Bosons with three-body repulsion on the body-centred cubic lattice at filling 1/2

Each site of the infinite body-centred cubic lattice holds any number of bosons, n = b†b. A site has 8 neighbours.
H = −Σ_⟨ij⟩ K_ij + Σ u_i, with K_ij = b_i†b_j + h.c. and u = 8n(n − 1) + 20n(n − 1)(n − 2).
Bound e, the lowest energy per site at mean density ⟨n⟩ = 1/2.

Bounds and percentage ranges are rounded outwards (lower ends down, upper ends up). Gaps and other percentages come from the printed numbers.

Anderson's bound writes H as a sum of overlapping cluster Hamiltonians h, each at least its lowest level. A chemical potential handles the density: replacing u by v = u + 2n shifts e by 1. Each h conserves N = Σ n, so small N can be diagonalized (levels at or near the minimum are rounded down, to certified floors). For the tail of large N, h is bounded by a sum of one-site floors, since ±K_ij ≤ n_i + n_j.
A bond has h = −K₁₂ + (1/8)(v₁ + v₂). On |1, 1⟩, |2, 0⟩ (symmetrized) it is [1/2, −2; −2, 5/2]. For N = 0…2 the lowest levels are 0, −0.7501, −0.736. For whole n the floor is 2.5n³ − 6.5n² + 3.25n ≥ n − 1.75 on each end, so h ≥ N − 3.5, which is at least −0.5 from N = 3 on. So e ≥ −1 + 4 × (−0.7501) ≥ −4.001.

For the star of bonds around a site, let h be 0.53u + 1.82n at the centre, plus the mean of 0.47u + 1.77n − 4K over its 8 neighbours. For N = 0…8 the lowest levels are 0, −0.604, −0.965, −1.181, −1.2835, −1.2839, −1.184, −0.98, −0.657, and none is below −0.192 from there to N = 13. For whole n the floor is 10.6n³ − 27.56n² + 14.78n ≥ 0.7n − 2.88 on the centre and 1.175n³ − 3.055n² + 1.60125n ≥ 0.7n − 1.0175 on each of 8 tips, so h ≥ 0.7N − 11.02, which is at least −1.22 from N = 14 on. The stars add up to H with u replaced by u + 3.59n, so e ≥ −1.795 − 1.2839 ≥ −3.079.

Trial states bound e from above. The best Gutzwiller product of one-site states that was found has probabilities P(0), P(1), … ≈ 0.534, 0.433, 0.033, <0.001, … with |⟨b⟩| = 0.65. From its unrounded amplitudes, on-site energy 0.55033 and hopping −3.41932 give e ≤ −2.868. Products of clusters of 2 sites, holding 1/8 of the bonds, give −2.874. Those of 4 sites, holding 1/4 of the bonds, give −2.880.

In the table, a cluster's bonds first have equal weights within a class, each with its share of its ends. Then each u, n and bond gets its own weight. The chemical potential is optimized for every entry. Sectors up to the listed N are certified one by one, on symmetric states, which hold the lowest level by Perron–Frobenius. Gaps from the reweighted bounds to −2.880 are relative to T = 3.42, the size of the hopping energy in the cluster product.
clusters | sites | N ≤ | states in the largest sector | e ≥ (equal) | e ≥ (reweighted) | gap | seconds
bonds | 2 | 24 | 13 | −4.001 | −4.001 | 33% | 0.05
4-rings | 4, 4 | 6 | 16 | −3.419 | −3.419 | 16% | 0.06
stars | 9 | 13 | 347 | −3.080 | −3.079 | 5.8% | 0.5

For the stars, leaving the weights of n or of u unoptimized gives −3.079 or −3.080. With all weights free, also making equivalent sites agree on every P(n) up to n = 4 adds nothing visible. At the reweighted optimum (−3.079) the 9-site cluster has N = 4 and 5 with weights 0.50 and 0.50, and P(n) ≈ 0.529, 0.442, 0.029, <0.001, … on a site of degree 8, against 0.533, 0.434, 0.033, <0.001, … in the cluster product. Thus −3.079 ≤ e ≤ −2.880, and the Gutzwiller bound is too high by 0.35% to 6.2% of T.

With the hopping scaled by s, using reweighted stars:
s | e ≥ | Gutzwiller e ≤ | its largest |⟨b⟩|
1/4 | −0.634 | −0.564 | 0.56
1/2 | −1.383 | −1.253 | 0.61
3/4 | −2.207 | −2.033 | 0.64
5/4 | −3.980 | −3.737 | 0.66
3/2 | −4.899 | −4.628 | 0.67
2 | −6.772 | −6.449 | 0.68
As e is concave in s, the true hopping energy at s = 1 is at least (−6.772 + 2.88)/1 = −3.892 and at most (−2.88 + 0.634)/0.75 < −2.994.